# Second-order perturbation theory made rigorous with dressed annihilators: one N–H σ bond and two lone pairs of diaziridine

Diaziridine (CH₄N₂, SMILES C1NN1, with its heavy atoms numbered from the left). Bond lengths in Å: N3–H7 1.02. We keep 6 electrons in 4 delocalized RHF/6-31G orbitals, named by their main parts, and freeze the other 18. Filled in the mean field: 1 = σ(N3–H7) + sp(N3), 2 = sp(N2) − sp(N3), 3 = σ(N3–H7) − sp(N2) − sp(N3). Empty: 4 = σ*(N3–H7).

H = Σ h_pq E_pq + ½ Σ (pq|rs) (E_pq E_rs − δ_qr E_ps), where E_pq = a†_p↑ a_q↑ + a†_p↓ a_q↓. It is defined by these rounded integrals, in units of 5 millihartree, with h_pq = h_qp and (pq|rs) = (qp|rs) = (rs|pq). Any others are zero.
h11 = −650, h22 = −516, h33 = −526, h44 = −418, h12 = 8, h13 = −2, h14 = −71, h23 = −38, h24 = −9, h34 = −19
(11|11) = 149, (11|22) = 71, (11|33) = 98, (11|44) = 132, (22|22) = 113, (22|33) = 93, (22|44) = 66, (33|33) = 104, (33|44) = 89, (44|44) = 133
(12|12) = 4, (13|13) = 13, (14|14) = 29, (23|23) = 37, (24|24) = 3, (34|34) = 10
(11|12) = −3, (11|13) = 9, (11|14) = 18, (11|23) = 25, (11|24) = −1, (11|34) = −3, (22|12) = 1, (22|13) = −4, (22|14) = 9, (22|23) = −20, (22|24) = 1, (22|34) = 7, (33|12) = −5, (33|13) = −6, (33|14) = 15, (33|23) = 13, (33|24) = 4, (33|34) = 8, (44|12) = 1, (44|13) = 14, (44|14) = 4, (44|23) = 21, (44|24) = −1, (44|34) = −5
(12|13) = 6, (12|14) = −4, (12|23) = −8, (12|24) = −1, (12|34) = −1, (13|14) = −6, (13|23) = −4, (13|24) = −1, (13|34) = −3, (14|23) = 8, (14|24) = 4, (14|34) = 11, (23|24) = 4, (23|34) = 3, (24|34) = 5

Proved bounds are rounded outwards, and the gaps between them come from the printed numbers. Means, estimates and other approximate numbers below are rounded one at a time, so a list of them can miss its exact total in the last digit, and one that shows as zero may just be small.

The aim is to bound the lowest energy E of 6 electrons from below. The plan, which follows Hastings, is to square operators that annihilate the ground state to first order in the repulsion. Write E12 for E_pq with p = 1 and q = 2, n1 = E11, T12 = E12 + E21, a1 = a_1↑ and |A|² = A†A.

## Normal order about the mean field

The mean-field determinant Φ = |2220⟩ has the energy −2078, which is worked out below. Let i and j run over its filled orbitals and a and b over its empty ones, and count holes and excited electrons by x1 = 2 − n1, x2 = 2 − n2, x3 = 2 − n3 and x4 = n4. Then
H = −2078 + F + V + V† + W,
where V = ½ Σ (ia|jb) E_ai E_bj excites two electrons:
V = 14.5 E41² + 4 E41E42 + 11 E41E43 + 1.5 E42² + 5 E42E43 + 5 E43²
W is the rest of the repulsion, written with operators X_pq (p ≤ q) that give zero on Φ: the de-excitations E_ia, the T_ij and T_ab, and δn_p, which is n_p less its value in Φ. It is Σ (pq|rs) X_pq† X_rs, with a factor ½ on each term in which neither X is a de-excitation. That leaves a one-electron operator F. It is the Fock operator, measured from Φ,
180 x1 + 116 x2 + 90 x3 + 114 x4 + T13 − T14 − T23 − T24 − T34
less the self-repulsion that W gives to a single hole or excited electron, which is ½ Σ_k (ik|kj) or ½ Σ_c (ac|cb), summed over the orbitals on its own side:
F = 97 x1 + 39 x2 + 13 x3 + 47.5 x4 − 3 T12 − 1.5 T13 − T14 − 1.5 T23 − T24 − T34

## A trial state

H is small enough to diagonalize numerically, so we use the ground state and its energy to choose a short trial state, allowing up to seven configurations and 26 determinants in all. For an upper bound, mix these configurations, where |↑2↓2⟩ means a†_1↑ a†_2↑ a†_2↓ a†_3↓ a†_4↑ a†_4↓ acting on the vacuum, and so on:
φ1 = |2220⟩
φ2 = |0222⟩
φ3 = |↑2↓2⟩ − |↓2↑2⟩
φ4 = |2202⟩
φ5 = |2↑↓2⟩ − |2↓↑2⟩
φ6 = |↑↓22⟩ − |↓↑22⟩
The determinant |2220⟩ has the energy −2·650 − 2·516 − 2·526 + 149 + 113 + 104 + 4·71 + 4·98 + 4·93 − 2·4 − 2·13 − 2·37 = −2078. By the Slater–Condon rules, the lower triangle of ⟨φi|H + 2078|φj⟩ is
φ1: 0
φ2: 29, 400
φ3: −22, 18, 678
φ4: 10, 13, 48, 309
φ5: −10, −12, −14, 46, 800
φ6: −8, 2, −10, 8, −60, 736
Take ψ = 200 φ1 − 14 φ2 + 7 φ3 − 7 φ4 + 3 φ5 + 3 φ6. Then ⟨ψ|H + 2078|ψ⟩ = −142213 and ⟨ψ|ψ⟩ = 40379, so E ≤ −2078 − 142213/40379 ≤ −2081.52.

For comparison, second-order perturbation theory lowers the energy by Σ (ia|jb)(2 (ia|jb) − (ib|ja))/(ε_a + ε_b − ε_i − ε_j). With the diagonal of the Fock matrix as ε, and one term for each set of orbitals, that is 841/588 + 32/524 + 242/498 + 9/460 + 50/434 + 100/408 ≈ 2.36. It is an estimate, and not a bound in either direction.

## Dropping the rest of the repulsion

W gives zero on Φ, so dropping it costs nothing at first order. But it has to be nonnegative, and the factor ½, or the rounding of the integrals, can spoil that. Add a little of some |X|², and pay for that out of F, using |E_ia|² ≤ x_i + x_a, δn_p² ≤ 2 x_p, and T_pq² ≤ 2 x_p + 2 x_q for two filled or two empty orbitals. Where W has some to spare, it can give to F instead, because an integer q has q² ≥ ±q. We tune these amounts numerically for the best bound, together with the weights of the squares in the next section.

Since the δn add up to zero, δn4 can be eliminated, and an exact Cholesky factorization of the coefficients then shows that
W + 2.4 δn1² + 0.7 δn3² + 0.4 T12² + 0.4 T13² + 0.9 T23² + 0.6|E24|² + 1.8|E34|² − 2.6 δn4² ≥ 0.
The terms after W are at most 6.4 x1 + 3.2 x2 + 5.8 x3 − 0.2 x4, which comes out of F.

## Dressing the annihilators

To first order the ground state is (1 − ½ Σ t_iajb E_ai E_bj) Φ, for some amplitudes t. To that order it is annihilated by a_a + θ_a and by a_i† + θ_i, where
θ_a = Σ t_iajb a_i E_bj (summed over i, j, b) and θ_i = −Σ t_iajb a_a† E_bj (summed over a, j, b).
Square each of these with a weight w_p, and add its partner w_p |θ_p†|², and the same for spin down. The squares contain w_p x_p, which comes out of F. Their cross terms add up to exactly V + V† if
t_iajb = (ia|jb)/(w_i + w_a + w_j + w_b).
What remains is the anticommutator w_p (θ†θ + θθ†), in which the partner has cancelled the terms with six fermion operators. To bound it, expand θ = Σ c_m m, where each m is a different product of three operators that create holes or excited electrons. Each m†m + mm† is at most 1. If m and m′ have no factor in common, m† anticommutes with m′. If they share one or two factors, their cross terms are at most ½ |c c′| or |c c′| times the number of holes and excited electrons in the spin orbitals that they don't share.

The constants add up to the second-order formula with w_a in place of ε_a and −w_i in place of ε_i, so the weights should be as large as F allows. Its coefficients of x, after paying for W, are (90.6, 35.8, 7.2, 47.7). There are as many holes as excited electrons, so a chemical potential can move any amount from one side to the other. Only the sums w_i + w_a matter, and the tightest limit is about w3 + w4 ≤ 54.9. It can be worth exceeding a limit, but then the leftover one-electron operator goes negative, and that is paid for below. To avoid that, some must also be kept back for the cross terms, and a term b T_pq between two filled or two empty orbitals needs the amounts kept back from them to have a product of about b² or more. We alternate between tuning and adjusting what is kept back for the cross terms, and stop after three adjustments. Tuning the weights numerically, together with the changes to W, gives
w1 = 107, w2 = 50, w3 = 23, w4 = 23
The second-order formula then gives 841/260 + 32/203 + 242/176 + 9/146 + 50/119 + 100/92 ≈ 6.34.
With Σ for the sum over the two spins, and rounding up,
θ1 = −(29/260) a4†E41 − (4/203) a4†E42 − (11/176) a4†E43
107 Σ (θ1†θ1 + θ1θ1†) ≤ 3.59 + 0.99 x1 + 0.37 x2 + 0.88 x3
θ2 = −(4/203) a4†E41 − (3/146) a4†E42 − (5/119) a4†E43
50 Σ (θ2†θ2 + θ2θ2†) ≤ 0.26 + 0.07 x1 + 0.07 x2 + 0.09 x3
θ3 = −(11/176) a4†E41 − (5/119) a4†E42 − (10/92) a4†E43
23 Σ (θ3†θ3 + θ3θ3†) ≤ 0.81 + 0.22 x1 + 0.17 x2 + 0.27 x3
θ4 = (29/260) a1E41 + (4/203) a1E42 + (11/176) a1E43 + (4/203) a2E41 + (3/146) a2E42 + (5/119) a2E43 + (11/176) a3E41 + (5/119) a3E42 + (10/92) a3E43
23 Σ (θ4†θ4 + θ4θ4†) ≤ 1.7 + 1.78 x1 + 1.05 x2 + 1.85 x3

Subtracting all this leaves the one-electron operator
−19.46 x1 − 15.86 x2 − 18.89 x3 + 24.7 x4 − 3 T12 − 1.5 T13 − T14 − 1.5 T23 − T24 − T34
It is zero in Φ. Filling the lowest eigenvectors of its matrix, with their eigenvalues bounded in exact arithmetic, shows that it is never below −0.59. Hence
E ≥ −2078 − 3.59 − 0.26 − 0.81 − 1.7 − 0.59 = −2084.95

The lower bound is at most 3.43 below the upper bound. Evaluating each nonnegative part in ψ shows where that slack lies.

| part | slack |
| --- | --- |
| the squares of the dressed operators | 1.45 |
| their partners | 0.05 |
| the bounds on the anticommutators | 0.09 |
| the dropped W, and the bounds on the terms added to it | 1.10 |
| the leftover one-electron operator | 0.74 |

We also tried keeping parts of |E14|² and |E34|² back from W and dressing them too, but tuning showed that little or nothing is worth keeping, so we stay with the simpler proof. For such a try we roughly estimate each de-excitation's gain, and take up to four, in the order of their orbitals, from those whose estimates are over 8% of the largest.

## Result

So −2084.95 ≤ E ≤ −2081.52 is proved for this Hamiltonian. The window is 3.43 wide (about 17 millihartree), against the 3.52 by which the upper bound lies below the mean-field determinant. Diagonalizing in floating point gives E ≈ −2081.56, which isn't part of the proof.

# The same method for two Si–H σ bonds of dimethylsilane with its C1–Si–C3–H9 dihedral at 180°

Dimethylsilane (C₂H₈Si, SMILES C[SiH2]C, with its heavy atoms numbered from the left), turned about its Si–C3 bond so that the dihedral C1–Si–C3–H9 is 180° (from 60°). Bond lengths in Å: Si–H7, Si–H8 1.47. We keep 4 electrons in 4 localized RHF/def2-SVP orbitals, and freeze the other 30. Filled in the mean field: 1 = σ(Si–H7), 2 = σ(Si–H8). Empty: 3 = σ*(Si–H7), 4 = σ*(Si–H8).

H = Σ h_pq E_pq + ½ Σ (pq|rs) (E_pq E_rs − δ_qr E_ps), where E_pq = a†_p↑ a_q↑ + a†_p↓ a_q↓. It is defined by these rounded integrals, in units of 5 millihartree, with h_pq = h_qp and (pq|rs) = (qp|rs) = (rs|pq). Any others are zero.
h11 = −334, h22 = −334, h33 = −198, h44 = −198, h12 = −15, h13 = 1, h14 = −11, h23 = −11, h24 = 1, h34 = −16
(11|11) = 119, (11|22) = 54, (11|33) = 99, (11|44) = 59, (22|22) = 119, (22|33) = 59, (22|44) = 99, (33|33) = 92, (33|44) = 63, (44|44) = 92
(12|12) = 1, (13|13) = 22, (14|14) = 3, (23|23) = 3, (24|24) = 22, (34|34) = 4
(11|12) = 1, (11|13) = −16, (11|14) = −1, (11|23) = 7, (11|24) = 8, (11|34) = 5, (22|12) = 1, (22|13) = 8, (22|14) = 7, (22|23) = −1, (22|24) = −16, (22|34) = 5, (33|12) = 1, (33|13) = −11, (33|14) = −1, (33|23) = 4, (33|24) = 8, (33|34) = 2, (44|12) = 1, (44|13) = 8, (44|14) = 4, (44|23) = −1, (44|24) = −11, (44|34) = 2
(12|13) = 2, (12|14) = 1, (12|23) = 1, (12|24) = 2, (12|34) = 1, (13|14) = 2, (13|23) = −1, (13|24) = 2, (13|34) = −1, (14|23) = 1, (14|24) = −1, (14|34) = 3, (23|24) = 2, (23|34) = 3, (24|34) = −1

The aim is to bound the lowest energy E of 4 electrons from below.

## Normal order about the mean field

The mean-field determinant Φ = |2200⟩ has the energy −884, which is worked out below. Let i and j run over its filled orbitals and a and b over its empty ones, and count holes and excited electrons by x1 = 2 − n1, x2 = 2 − n2, x3 = n3 and x4 = n4. Then
H = −884 + F + V + V† + W,
where V = ½ Σ (ia|jb) E_ai E_bj excites two electrons:
V = 11 E31² + 2 E31E41 − E31E32 + 2 E31E42 + 1.5 E41² + E41E32 − E41E42 + 1.5 E32² + 2 E32E42 + 11 E42²
W is the rest of the repulsion, written with operators X_pq (p ≤ q) that give zero on Φ: the de-excitations E_ia, the T_ij and T_ab, and δn_p, which is n_p less its value in Φ. That leaves a one-electron operator F. It is the Fock operator, measured from Φ,
108 x1 + 108 x2 + 93 x3 + 93 x4 − 13 T12
less the self-repulsion that W gives to a single hole or excited electron, which is ½ Σ_k (ik|kj) or ½ Σ_c (ac|cb), summed over the orbitals on its own side:
F = 48 x1 + 48 x2 + 45 x3 + 45 x4 − 12 T12 − 2 T34

## A trial state

H is small enough to diagonalize numerically, so we use the ground state and its energy to choose a short trial state, allowing up to seven configurations and 26 determinants in all. For an upper bound, mix these configurations, where |02↑↓⟩ means a†_2↑ a†_2↓ a†_3↑ a†_4↓ acting on the vacuum, and so on:
φ1 = |2200⟩
φ2 = |2002⟩ + |0220⟩
φ3 = |20↑↓⟩ − |20↓↑⟩ + |02↑↓⟩ − |02↓↑⟩
φ4 = |↑↓20⟩ − |↓↑20⟩ + |↑↓02⟩ − |↓↑02⟩
φ5 = |2020⟩ + |0202⟩
The determinant |2200⟩ has the energy −2·334 − 2·334 + 119 + 119 + 4·54 − 2·1 = −884. By the Slater–Condon rules, the lower triangle of ⟨φi|H + 884|φj⟩ is
φ1: 0
φ2: 44, 522
φ3: 8, −24, 1192
φ4: 4, −44, 4, 1048
φ5: 6, 10, −24, −44, 766
Take ψ = 100 φ1 − 8 φ2 − φ3 − φ4 − φ5. Then ⟨ψ|H + 884|ψ⟩ = −38642 and ⟨ψ|ψ⟩ = 10138, so E ≤ −884 − 38642/10138 ≤ −887.81.

For comparison, second-order perturbation theory lowers the energy by Σ (ia|jb)(2 (ia|jb) − (ib|ja))/(ε_a + ε_b − ε_i − ε_j). With the diagonal of the Fock matrix as ε, and one term for each set of orbitals, that is 484/402 + 8/402 + 2/402 + 12/402 + 9/402 + 2/402 + 9/402 + 8/402 + 484/402 ≈ 2.53.

## Dropping the rest of the repulsion

W gives zero on Φ, so dropping it costs nothing at first order. But it has to be nonnegative, and the factor ½, or the rounding of the integrals, can spoil that. Here |E14|² has the coefficient 3, T34² has 2 and each of their cross terms 3, whose square is more than the product. Add a little of some |X|², and pay for that out of F, using |E_ia|² ≤ x_i + x_a, δn_p² ≤ 2 x_p, and T_pq² ≤ 2 x_p + 2 x_q for two filled or two empty orbitals. Where W has some to spare, it can give to F instead, because an integer q has q² ≥ ±q.

Since the δn add up to zero, δn4 can be eliminated, and an exact Cholesky factorization of the coefficients then shows that
W + 1.2 δn3² + 1.2 δn4² + 0.1 T12² + 5.7|E13|² + 4.1|E14|² + 4.1|E23|² + 5.7|E24|² + 0.6 T34² − 4.7 δn1² − 4.7 δn2² ≥ 0.
The terms after W are at most 5.3 x1 + 5.3 x2 + 13.4 x3 + 13.4 x4, which comes out of F.

## Dressing the annihilators

The constants add up to the second-order formula with w_a in place of ε_a and −w_i in place of ε_i, so the weights should be as large as F allows. Its coefficients of x, after paying for W, are (42.7, 42.7, 31.6, 31.6). Only the sums w_i + w_a matter, and the tightest limit is about w1 + w3 ≤ 74.3. It can be worth exceeding a limit, but then the leftover one-electron operator goes negative, and that is paid for below. Tuning the weights numerically, together with the changes to W, gives
w1 = 28, w2 = 28, w3 = 28, w4 = 28
The second-order formula then gives 484/112 + 8/112 + 2/112 + 12/112 + 9/112 + 2/112 + 9/112 + 8/112 + 484/112 ≈ 9.09.
With Σ for the sum over the two spins, and rounding up,
θ1 = −(22/112) a3†E31 − (2/112) a3†E41 + (1/112) a3†E32 − (2/112) a3†E42 − (2/112) a4†E31 − (3/112) a4†E41 − (1/112) a4†E32 + (1/112) a4†E42
28 Σ (θ1†θ1 + θ1θ1†) ≤ 2.28 + 0.2 x1 + 0.21 x2 + 0.53 x3 + 0.54 x4
θ2 = (1/112) a3†E31 − (1/112) a3†E41 − (3/112) a3†E32 − (2/112) a3†E42 − (2/112) a4†E31 + (1/112) a4†E41 − (2/112) a4†E32 − (22/112) a4†E42
28 Σ (θ2†θ2 + θ2θ2†) ≤ 2.28 + 0.21 x1 + 0.2 x2 + 0.54 x3 + 0.53 x4
θ3 = (22/112) a1E31 + (2/112) a1E41 − (1/112) a1E32 + (2/112) a1E42 − (1/112) a2E31 + (1/112) a2E41 + (3/112) a2E32 + (2/112) a2E42
28 Σ (θ3†θ3 + θ3θ3†) ≤ 2.28 + 0.44 x1 + 0.44 x2 + 0.25 x3 + 0.26 x4
θ4 = (2/112) a1E31 + (3/112) a1E41 + (1/112) a1E32 − (1/112) a1E42 + (2/112) a2E31 − (1/112) a2E41 + (2/112) a2E32 + (22/112) a2E42
28 Σ (θ4†θ4 + θ4θ4†) ≤ 2.28 + 0.44 x1 + 0.44 x2 + 0.26 x3 + 0.25 x4

Subtracting all this leaves the one-electron operator
13.41 x1 + 13.41 x2 + 2.02 x3 + 2.02 x4 − 12 T12 − 2 T34
It is zero in Φ. Filling the lowest eigenvectors of its matrix, with their eigenvalues bounded in exact arithmetic, shows that it is never below 0. Hence
E ≥ −884 − 2.28 − 2.28 − 2.28 − 2.28 = −893.12

The lower bound is at most 5.31 below the upper bound.

| part | slack |
| --- | --- |
| the squares of the dressed operators | 3.24 |
| their partners | 0.06 |
| the bounds on the anticommutators | 0.12 |
| the dropped W, and the bounds on the terms added to it | 1.56 |
| the leftover one-electron operator | 0.32 |
| rounding of the total and of the rows above | 0.01 |

We also tried keeping parts of |E13|² and |E24|² back from W and dressing them too, but tuning showed that little or nothing is worth keeping, so we stay with the simpler proof.

## Result

So −893.12 ≤ E ≤ −887.81 is proved for this Hamiltonian. The window is 5.31 wide (about 27 millihartree), against the 3.81 by which the upper bound lies below the mean-field determinant. Diagonalizing in floating point gives E ≈ −887.90, which isn't part of the proof.

# The same method for one C–H σ bond and two lone pairs of the molecule N=CC=O

The molecule C₂H₃NO (SMILES N=CC=O, with its heavy atoms numbered from the left). Bond lengths in Å: C2–H6 1.09. We keep 6 electrons in 4 localized RHF/6-31G* orbitals, and freeze the other 24. Filled in the mean field: 1 = σ(C2–H6), 2 = sp(N), 3 = p(O). Empty: 4 = σ*(C2–H6).

H = Σ h_pq E_pq + ½ Σ (pq|rs) (E_pq E_rs − δ_qr E_ps), where E_pq = a†_p↑ a_q↑ + a†_p↓ a_q↓. It is defined by these rounded integrals, in units of 10 millihartree, with h_pq = h_qp and (pq|rs) = (qp|rs) = (rs|pq). Any others are zero.
h11 = −243, h22 = −216, h33 = −200, h44 = −148, h12 = −3, h14 = −11, h23 = 2
(11|11) = 71, (11|22) = 28, (11|33) = 22, (11|44) = 65, (22|22) = 75, (22|33) = 14, (22|44) = 28, (33|33) = 75, (33|44) = 21, (44|44) = 65
(14|14) = 16, (24|24) = 1
(11|12) = −2, (11|14) = 1, (11|24) = 2, (11|34) = 1, (22|12) = 1, (22|14) = 4, (22|24) = −4, (33|14) = 1, (33|24) = 1, (33|34) = −1, (44|12) = −1, (44|24) = 2, (44|34) = 1
(12|14) = 1, (14|24) = −1

The aim is to bound the lowest energy E of 6 electrons from below.

## Normal order about the mean field

The mean-field determinant Φ = |2220⟩ has the energy −841, which is worked out below. Let i and j run over its filled orbitals and a and b over its empty ones, and count holes and excited electrons by x1 = 2 − n1, x2 = 2 − n2, x3 = 2 − n3 and x4 = n4. Then
H = −841 + F + V + V† + W,
where V = ½ Σ (ia|jb) E_ai E_bj excites two electrons:
V = 8 E41² − E41E42 + 0.5 E42²
W is the rest of the repulsion, written with operators X_pq (p ≤ q) that give zero on Φ: the de-excitations E_ia, the T_ij and T_ab, and δn_p, which is n_p less its value in Φ. That leaves a one-electron operator F. It is the Fock operator, measured from Φ,
72 x1 + 57 x2 + 53 x3 + 63 x4 − 4 T12 + 2 T23 + T24 + T34
less the self-repulsion that W gives to a single hole or excited electron, which is ½ Σ_k (ik|kj) or ½ Σ_c (ac|cb), summed over the orbitals on its own side:
F = 36.5 x1 + 19.5 x2 + 15.5 x3 + 30.5 x4 − 4.5 T12 + 2 T23 + T24 + T34

## A trial state

H is small enough to diagonalize numerically, so we use the ground state and its energy to choose a short trial state, allowing up to seven configurations and 26 determinants in all. For an upper bound, mix these configurations, where |2↑2↓⟩ means a†_1↑ a†_1↓ a†_2↑ a†_3↑ a†_3↓ a†_4↓ acting on the vacuum, and so on:
φ1 = |2220⟩
φ2 = |0222⟩
φ3 = |2↑2↓⟩ − |2↓2↑⟩
The determinant |2220⟩ has the energy −2·243 − 2·216 − 2·200 + 71 + 75 + 75 + 4·28 + 4·22 + 4·14 = −841. By the Slater–Condon rules, the lower triangle of ⟨φi|H + 841|φj⟩ is
φ1: 0
φ2: 16, 178
φ3: 2, −2, 188
Take ψ = 100 φ1 − 9 φ2 − φ3. Then ⟨ψ|H + 841|ψ⟩ = −14630 and ⟨ψ|ψ⟩ = 10083, so E ≤ −841 − 14630/10083 ≤ −842.45.

For comparison, second-order perturbation theory lowers the energy by Σ (ia|jb)(2 (ia|jb) − (ib|ja))/(ε_a + ε_b − ε_i − ε_j). With the diagonal of the Fock matrix as ε, and one term for each set of orbitals, that is 256/270 + 2/255 + 1/240 ≈ 0.96.

## Dropping the rest of the repulsion

W gives zero on Φ, so dropping it costs nothing at first order. But it has to be nonnegative, and the factor ½, or the rounding of the integrals, can spoil that. Here T12² has the coefficient 0, |E14|² has 16 and each of their cross terms 1, whose square is more than the product. Add a little of some |X|², and pay for that out of F, using |E_ia|² ≤ x_i + x_a, δn_p² ≤ 2 x_p, and T_pq² ≤ 2 x_p + 2 x_q for two filled or two empty orbitals. Where W has some to spare, it can give to F instead, because an integer q has q² ≥ ±q.

Since the δn add up to zero, δn4 can be eliminated, and an exact Cholesky factorization of the coefficients then shows that
W + 0.5 T12² + 0.3|E24|² + 0.3|E34|² − 0.5 δn1² − 1.5 δn4² − 4(δn1 + δn4)² ≥ 0.
Use (δn1 + δn4)² ≥ −x1 + x4. The terms after W are at most 4.5 x1 + 1.3 x2 + 0.3 x3 − 4.9 x4, which comes out of F.

## Dressing the annihilators

The constants add up to the second-order formula with w_a in place of ε_a and −w_i in place of ε_i, so the weights should be as large as F allows. Its coefficients of x, after paying for W, are (32, 18.2, 15.2, 35.4). Only the sums w_i + w_a matter, and the tightest limit is about w3 + w4 ≤ 50.6. It can be worth exceeding a limit, but then the leftover one-electron operator goes negative, and that is paid for below. Tuning the weights numerically, together with the changes to W, gives
w1 = 65, w2 = 13, w3 = 0, w4 = 0.1
The second-order formula then gives 256/130.2 + 2/78.2 + 1/26.2 ≈ 2.03.
With Σ for the sum over the two spins, and rounding up,
θ1 = −(16/130.2) a4†E41 + (1/78.2) a4†E42
65 Σ (θ1†θ1 + θ1θ1†) ≤ 1.99 + 0.11 x1 + 0.11 x2
θ2 = (1/78.2) a4†E41 − (1/26.2) a4†E42
13 Σ (θ2†θ2 + θ2θ2†) ≤ 0.05 + 0.01 x1 + 0.01 x2
θ4 = (16/130.2) a1E41 − (1/78.2) a1E42 − (1/78.2) a2E41 + (1/26.2) a2E42
0.1 Σ (θ4†θ4 + θ4θ4†) ≤ 0.01 + 0.01 x1 + 0.01 x2

Subtracting all this leaves the one-electron operator
−33.13 x1 + 5.07 x2 + 15.2 x3 + 35.3 x4 − 4.5 T12 + 2 T23 + T24 + T34
It is zero in Φ. Filling the lowest eigenvectors of its matrix, with their eigenvalues bounded in exact arithmetic, shows that it is never below −0.11. Hence
E ≥ −841 − 1.99 − 0.05 − 0.01 − 0.11 = −843.16

The lower bound is at most 0.71 below the upper bound.

| part | slack |
| --- | --- |
| the squares of the dressed operators | 0.21 |
| their partners | 0.02 |
| the bounds on the anticommutators | 0.02 |
| the dropped W, and the bounds on the terms added to it | 0.35 |
| the leftover one-electron operator | 0.11 |

## Dressing the de-excitations too

The squares would vanish on the ground state, to first order, if their amplitudes were right. But moving the pair from 1 to 4 has t ≈ 0.12, against 0.090 in ψ, because its denominator is too small. The dropped W contains (ia|ia) |E_ia|², which repels the state in which both electrons have moved from i to a. So keep a part k |E_ia|² back from W, and dress it as well. Between the occupations (2, 0) and (0, 2) of i and a, |E_ia|² + t (E_ai² + E_ia²) + 2t² is at least the square 2 (t, 1)ᵀ(t, 1), and elsewhere it is nonnegative. That adds 2k to the denominator D = 2 w_i + 2 w_a of this one amplitude. If all of K = (ia|ia) could be kept, the gain would be K²/D − K²/(D + 2K).

| i → a | K | D | estimated gain |
| --- | --- | --- | --- |
| 1 → 4 | 16 | 130.2 | 0.39 |
| 2 → 4 | 1 | 26.2 | 0.00 |

But the more is kept, the more it costs to keep the rest of W nonnegative. In this step we consider only the de-excitations whose estimated gains are over 8% of the largest, and at most the first four of those. Try it for 1 → 4. Tuning everything again gives k = 12.7 for 1 → 4.

Since the δn add up to zero, δn4 can be eliminated, and an exact Cholesky factorization of the coefficients then shows that
W − 12.7|E14|² + 1.1 T12² + 0.5|E24|² + 0.3|E34|² − 1.3 δn4² − 8.8(δn1 + δn4)² ≥ 0.
Use (δn1 + δn4)² ≥ −x1 + x4. Apart from those kept back, the terms after W are at most 11 x1 + 2.7 x2 + 0.3 x3 − 9.3 x4, which comes out of F.

The weights from the same tuning are
w1 = 63, w2 = 14, w3 = 0, w4 = 0.1
for which the second-order formula gives 256/151.6 + 2/77.2 + 1/28.2 ≈ 1.75.
With the new denominators in the θ,
63 Σ (θ1†θ1 + θ1θ1†) ≤ 1.43 + 0.09 x1 + 0.09 x2
14 Σ (θ2†θ2 + θ2θ2†) ≤ 0.04 + 0.01 x1 + 0.01 x2
0.1 Σ (θ4†θ4 + θ4θ4†) ≤ 0.01 + 0.01 x1 + 0.01 x2
12.7 (|E14|² + (16/151.6)(E41² + E14²)) ≥ −0.29

Subtracting all this leaves the one-electron operator
−37.61 x1 + 2.69 x2 + 15.2 x3 + 39.7 x4 − 4.5 T12 + 2 T23 + T24 + T34
It is zero in Φ. Filling the lowest eigenvectors of its matrix, with their eigenvalues bounded in exact arithmetic, shows that it is never below −0.11. Hence
E ≥ −841 − 1.43 − 0.04 − 0.01 − 0.29 − 0.11 = −842.88

The lower bound is at most 0.43 below the upper bound.

| part | slack |
| --- | --- |
| the squares of the dressed operators | 0.09 |
| their partners | 0.01 |
| the bounds on the anticommutators | 0.02 |
| the dressed E14 | 0.02 |
| the dropped W, and the bounds on the terms added to it | 0.18 |
| the leftover one-electron operator | 0.11 |

## Result

So −842.88 ≤ E ≤ −842.45 is proved for this Hamiltonian. The window is 0.43 wide (about 4.3 millihartree), against the 1.45 by which the upper bound lies below the mean-field determinant. Diagonalizing in floating point gives E ≈ −842.49, which isn't part of the proof.